A sum of squares for a Heisenberg magnet on a strip of five triangles

Site i has spin sᵢ and spin vector Sᵢ (ħ = 1). Enclose the lowest eigenvalue E₀ of
  H = S₁·S₂ + 2S₁·S₃ + 2S₂·S₃ + S₂·S₄ + 2S₃·S₄ − S₃·S₅ + 2S₄·S₅ + S₄·S₆ + 2S₅·S₆ + 2S₅·S₇ + S₆·S₇, with all spins 1/2

Bounds are rounded outwards (lower ones down, upper ones up). Percentages come from the rounded numbers as printed.

The aim is to write the energy as a constant plus squares A†A, whose means cannot be negative. Write [i j] for 4Sᵢ·Sⱼ. For spins ½, [i j]² = 3 − 2[i j] and [i j][j k] + [j k][i j] = 2[i k]. H is unchanged by the site permutation (1 7)(2 6)(3 5). Average the ground state over the group that this generates, and write ≃ between operators that then have equal means. Let K = 4H ≃ 2[1 2] + 4[1 3] + 4[2 3] + 2[2 4] + 4[3 4] − [3 5], and take
  A₁ = 6 + [2 4] + [3 4] + [4 5] + [4 6]
    A₁² = 48 + 10[2 4] + 10[3 4] + 10[4 5] + 10[4 6] + 2[2 3] + 2[2 5] + 2[2 6] + 2[3 5] + 2[3 6] + 2[5 6] ≃ 48 + 20[2 4] + 20[3 4] + 4[2 3] + 4[2 5] + 2[2 6] + 2[3 5]
  A₂ = 4 + [4 5] + [5 6] + [5 7]
    A₂² = 25 + 6[4 5] + 6[5 6] + 6[5 7] + 2[4 6] + 2[4 7] + 2[6 7] ≃ 25 + 6[3 4] + 6[2 3] + 6[1 3] + 2[2 4] + 2[1 4] + 2[1 2]
  A₃ = 3 + [5 6] + [5 7] + [6 7]
    A₃² = 18 + 6[5 6] + 6[5 7] + 6[6 7] ≃ 18 + 6[2 3] + 6[1 3] + 6[1 2]
Let W = 3A₁² + 30A₂² + 10A₃², and compare it with the energy term by term:
operator | coefficient in W | in 60K
[1 2] | 30·2 + 10·6 = 120 | 120
[1 3] | 30·6 + 10·6 = 240 | 240
[2 3] | 3·4 + 30·6 + 10·6 = 252 | 240
[2 4] | 3·20 + 30·2 = 120 | 120
[3 4] | 3·20 + 30·6 = 240 | 240
[3 5] | 3·2 = 6 | −60
[2 5] | 3·4 = 12 | 0
[2 6] | 3·2 = 6 | 0
[1 4] | 30·2 = 60 | 0
1 | 3·48 + 30·25 + 10·18 = 1074 | 0
So 60K ≃ W − 1074 − 12[2 3] − 66[3 5] − 12[2 5] − 6[2 6] − 60[1 4]. As ⟨W⟩ ≥ 0 and each bracket is −3 or 1, 4E₀ ≥ (−1074 − 12 − 66 − 12 − 6 − 60)/60 = −41/2 = −20.5.

For an upper bound, take 4a + 5b − 2c + 2d, where a = (1,3)(2,4)(5,6), b = (1,2)(3,4)(5,7), c = (1,2)(3,7)(4,5), d = (1,4)(2,3)(6,7) are products of singlets (↑↓ − ↓↑)/√2, with the free spin up. Between two of them, Sᵢ·Sⱼ is −3/4 or 3/4 times the overlap if their bonds link i to j in an odd or even number of steps, and otherwise 0. So
  ⟨a|H|a⟩ = (3/4)(−2 − 1 − 2) = −15/4
  ⟨a|b⟩ = 1/4, ⟨a|H|b⟩ = (3/16)(−1 − 2 + 2 − 1 − 2 − 2 − 2 + 1) = −21/16
  ⟨a|c⟩ = −1/8, ⟨a|H|c⟩ = (−3/32)(−1 − 2 + 2 − 1 − 2 − 1 − 2 + 1 − 2 − 2 + 1) = 27/32
  ⟨a|d⟩ = −1/4, ⟨a|H|d⟩ = (−3/16)(1 − 2 − 2 − 1 + 2 − 2 + 2 − 1) = 9/16
  ⟨b|H|b⟩ = (3/4)(−1 − 2 − 2) = −15/4
  ⟨b|c⟩ = −1/2, ⟨b|H|c⟩ = (−3/8)(−1 − 2 − 1 − 2 − 2) = 3
  ⟨b|d⟩ = −1/4, ⟨b|H|d⟩ = (−3/16)(−1 + 2 − 2 + 1 − 2 + 2 − 2 − 1) = 9/16
  ⟨c|H|c⟩ = (3/4)(−1 − 2) = −9/4
  ⟨c|d⟩ = 1/8, ⟨c|H|d⟩ = (3/32)(−1 + 2 − 2 + 1 − 2 − 1 − 2 − 1 + 2 − 2 − 1) = −21/32
  ⟨d|H|d⟩ = (3/4)(−2 − 1) = −9/4
and ⟨H⟩ = [16·(−15/4) + 40·(−21/16) − 16·(27/32) + 16·(9/16) + 25·(−15/4) − 20·3 + 20·(9/16) + 4·(−9/4) − 8·(−21/32) + 4·(−9/4)]/[16 + 40·(1/4) − 16·(−1/8) + 16·(−1/4) + 25 − 20·(−1/2) + 20·(−1/4) + 4 − 8·(1/8) + 4] = −1089/244 ≤ −4.4631.

Hence −5.125 ≤ E₀ ≤ −4.4631, a gap of 15% of the trial energy's depth below the spectrum's mean (at 0). Numerically (uncertified) E₀ ≈ −4.5812, so the lower bound has 82% of the slack.